The Hartree–Fock weight in dinitrogen tetroxide, from energy moments

Dinitrogen tetroxide, N₂O₄, has the SMILES [O-][N+](=O)[N+](=O)[O-], whose order numbers its heavy atoms. It is held planar, with these (y, z) in Å and their images under y → −y and z → −z: O1 (1.10, −1.35), N2 (0, −0.89). Ĥ is the Coulomb Hamiltonian of 12 electrons (34 more are frozen) in 10 orbitals: 5b₁u² 4b₂u² 4b₃g² 1b₁g² 1au² 6ag² of Hartree–Fock (RHF) in cc-pVDZ, and the span of their 4 most occupied MP2 natural virtuals. Its rounded integrals define a finite-basis problem, not the continuum one. Energies are in mEh, with totals counted from E(RHF) = −408.062 Eh. The Fock levels are 5b₁u −705, 4b₂u −594, 4b₃g −541, 1b₁g −530, 1au −519, 6ag −466, 2b₃u 134, 6b₁u 212, 2b₂g 220 and 7ag 810. Percentages are uncertified weights of vectors in excitations i → a of the RHF determinant (only the largest are listed).

ψ is the lowest of 1820 ¹Ag states (in D₂h), with energy E₀. Bound w = |⟨Φ|ψ⟩|², for the RHF determinant Φ, from its Lanczos coefficients a_k (diagonal) and b_k, which encode its energy moments, and a sharp floor under the second level. Bounds are rounded outwards. Widths are taken from the printed bounds; other table entries, intermediate steps and diagnostics use unrounded values.

As exceptions, (V/D)², the share of the variance and the share of the slack come from the printed numbers.

The second ¹Ag level (62% 6ag² → 2b₃u²), rounded down, is β = 336. A verified Cholesky factorization of Ĥ − β plus a rank-one term proves that only ψ lies below it (this step needs the whole matrix, and is not timed below). So w is Φ's whole weight below 336. These are the heaviest excitations in ψ, each with the norm V and mean energy D of its part of ĤΦ, and the first-order weight (V/D)² (all uncertified):
excitation | coupling V | energy D | (V/D)² | weight in ψ
1b₁g 1au → 2b₃u 2b₂g | 168 | 1257 | 0.018 | 0.025
6ag² → 6b₁u² | 95 | 850 | 0.012 | 0.011
1au² → 2b₃u² | 85 | 824 | 0.011 | 0.0081
1b₁g² → 2b₃u² | 91 | 858 | 0.011 | 0.0079
4b₃g 1b₁g → 2b₃u 6b₁u | 114 | 1072 | 0.011 | 0.0069

Their V² make up 38% of the variance, b₁² = 417.10². With a₁ = 0, Cantelli's inequality gives w ≥ 336²/(336² + 417.10²) ≈ 0.393. Next, a₂ = 1485.29, so the Ritz values are 742.645 ∓ √(742.645² + 417.10²) = −109.11 and 1594.40. As E₀ is below the first, averaging (Ĥ − 1594.40)² in Φ gives w ≤ (417.10² + 1594.40²)/1703.51² ≈ 0.936 (Gauss). For the other side, the pivots of the Lanczos matrix minus β start from d₁ = −336, with d₂ = 1485.29 − 336 + 417.10²/336 = 1667.1. Closing the chain with a* = β + b₂²/d₂ = 336 + 786.17²/1667.1 = 706.7 makes β an eigenvalue, with the levels −179.8, 336 and 2035.8 (Gauss–Radau) and the lowest eigenvector (1, −0.4310, 0.3822). No spectrum with these moments has less weight below β (Chebyshev–Markov–Stieltjes), so w ≥ 1/(1 + 0.4310² + 0.3822²) ≈ 0.750.

Repeating this for 9 steps (17 ms to find a_k and b_k), the lowest levels also enclose E₀ (Lehmann, Ritz). The last column uses the uncertified w = 0.8942:
k | a_k | b_k | d_k | a* | E₀ ≥ | E₀ ≤ | w ≥ | w ≤ | width/(1 − w)
1 | 0 | 417 | −336 | −182 | −517.8 | 0 | 0.393 | 1 | 5.7
2 | 1485 | 786 | 1667 | 707 | −179.8 | −109.1 | 0.750 | 0.936 | 1.8
3 | 2475 | 1098 | 1769 | 1017 | −141.0 | −126.5 | 0.856 | 0.909 | 0.50
4 | 2934 | 1481 | 1916 | 1481 | −134.4 | −130.2 | 0.881 | 0.900 | 0.18
5 | 3540 | 1520 | 2059 | 1458 | −132.6 | −131.3 | 0.8897 | 0.8962 | 0.061
6 | 3960 | 1791 | 2502 | 1619 | −131.96 | −131.59 | 0.8927 | 0.8950 | 0.022
7 | 3511 | 1420 | 1892 | 1402 | −131.81 | −131.69 | 0.89373 | 0.89445 | 0.0068
8 | 3322 | 1394 | 1920 | 1348 | −131.757 | −131.728 | 0.89405 | 0.89428 | 0.0022
9 | 3498 | 1530 | 2150 | 1425 | −131.7436 | −131.7359 | 0.894158 | 0.894227 | 0.00065

At k = 3, 72% of the slack is in the lower bound, whose spectrum puts 0.082 at 336. The true second level has 1.2×10⁻⁸, and the heaviest excited levels have 0.012 at 631 (10% 6ag² → 2b₂g²), 0.0075 at 664 (28% 6ag² → 6b₁u²) and 0.022 at 942 (19% 4b₂u² → 6b₁u²), uncertified. Lowering β to 102 or −38 would leave w ≥ 0.752 or 0.401. Knowing E₀ = −131.74 would give Eckart's w ≥ 336/467.74 ≈ 0.718, and Gordon's w ≤ 1/(1 + (131.74/417.10)²) ≈ 0.910, and then [0.868, 0.898] at k = 2, [0.8888, 0.8952] at k = 3 and [0.8926, 0.8945] at k = 4.

Varying N2–N4 (moving its two sides rigidly), with new orbitals each time:
N2–N4 | b₁ | a₂ | b₂ | β | w ≥ (Cantelli) | w at k = 2 | w later | heaviest excitation
1.60 Å | 418 | 1560 | 788 | 353 | 0.415 | [0.772, 0.941] | [0.9015, 0.9036] at k = 6 | 2.8% 1b₁g 1au → 2b₃u 2b₂g
1.78 Å | 417 | 1485 | 786 | 336 | 0.393 | [0.750, 0.936] | [0.8927, 0.8950] at k = 6 | 2.5% 1b₁g 1au → 2b₃u 2b₂g
2.00 Å | 418 | 1408 | 807 | 296 | 0.334 | [0.701, 0.931] | [0.8631, 0.8654] at k = 7 | 3.8% 6ag² → 6b₁u²
2.10 Å | 418 | 1379 | 818 | 278 | 0.306 | [0.676, 0.928] | [0.8415, 0.8443] at k = 7 | 5.9% 6ag² → 6b₁u²

So w falls at each step from 1.60 Å to 2.10 Å.